Inner projections for two electrons on a sphere around a magnetic monopole

Two electrons on a sphere that is pierced evenly by two flux quanta have H = ½(π₁² + π₂²) + V, with V = 2/r along the chord r, for unit radius. For a radius of 2 bohr the energy is E/4 hartree. The π are kinetic momenta, every Landau level is kept, and there is no Zeeman term. E is the lowest level with total angular momentum 0, whose states are spatially symmetric.

Bounds are rounded outwards (lower ones down, upper ones up). Gaps come from the printed numbers.

Write the state as f(r) times the free state in the lowest Landau level. On f, H = 1 + K + V, and means ⟨…⟩ have the weight r⁵ on [0, 2]. Here Krᵏ = ¼k(k + 6) rᵏ − k(k + 4) rᵏ⁻², so Kr = −5/r + (7/4)r and Kr² = −12 + 4r². Its levels are 0, 4, 10, … ⟨Krᵏ⟩ = 0 and ⟨r⟩ = 12/7 give ⟨r⁻¹⟩ = 3/5, ⟨r²⟩ = 3, ⟨r³⟩ = 16/3, ⟨r⁴⟩ = 48/5 and ⟨r⁵⟩ = 192/11.

Schwarz's inequality gives V ≥ |g⟩⟨g|/⟨g²/V⟩ for any g. Choosing g = (K − ε)f makes this weaker repulsion solvable: it lifts as many of K's levels above ε as the quadratic form G = ⟨fg⟩ + ⟨g²/V⟩ has negative directions. Try f = 1 + (2/5)r, with Kf = −2/r + (7/10)r and 1/V = r/2:
⟨f²⟩ = ⟨1 + (4/5)r + (4/25)r²⟩ = 1 + 48/35 + 12/25 = 499/175
⟨f Kf⟩ = ⟨−2/r − 4/5 + (7/10)r + (7/25)r²⟩ = −6/5 − 4/5 + 6/5 + 21/25 = 1/25
⟨rf²⟩ = ⟨r + (4/5)r² + (4/25)r³⟩ = 12/7 + 12/5 + 64/75 = 2608/525
⟨rf Kf⟩ = ⟨−2 − (4/5)r + (7/10)r² + (7/25)r³⟩ = −2 − 48/35 + 21/10 + 112/75 = 233/1050
⟨r(Kf)²⟩ = ⟨4/r − (14/5)r + (49/100)r³⟩ = 12/5 − 24/5 + 196/75 = 16/75.
So G ≈ 0.14667 − 3.0733ε + 2.4838ε², negative from 0.050 to 1.188. Hence E − 1 ≥ 1.187. This f has the exact cusp, so (K + V)f = 4/5 + (7/10)r, with mean 1.18838 and variance 0.00109. Temple's bound with the free level 4 is 1.187.

At ε = 1.188, one level must be lifted:
f = 1 + 0.38r − 0.015r²
g = −1.9/r − 1.008 + 0.21356r − 0.04218r²
⟨fg⟩ ≈ ⟨−1.9/r − 1.73 − 0.14098r + 0.0540928r² − 0.0192318r³ + 0.0006327r⁴⟩ ≈ −3.04590
⟨g²/V⟩ ≈ ⟨1.805/r + 1.9152 + 0.102268r − 0.135126r² + 0.0653214r³ − 0.00900796r⁴ + 0.000889576r⁵⟩ ≈ 3.04557.
G ≈ −0.00033 < 0, so E − 1 ≥ 1.188. Bazley's projection on 1, 2, 4, 8 and 16 of K's eigenfunctions gives 1.166, 1.1858, 1.18795, 1.1881185 and 1.18812742.

Building f from the first n of 1, r, r², …, with Rayleigh–Ritz in the same, encloses E − 1. Gaps are relative to V's shift of this level, about 1.19.
n | lower | upper | gap | time
2 | 1.188089 | 1.188136 | 0.0039% | 8 ms
3 | 1.18812742 | 1.18812787 | 3.8×10⁻⁵% | 10 ms
4 | 1.1881278142 | 1.1881278211 | 5.8×10⁻⁷% | 10 ms
So 2.1881278142 ≤ E ≤ 2.1881278211.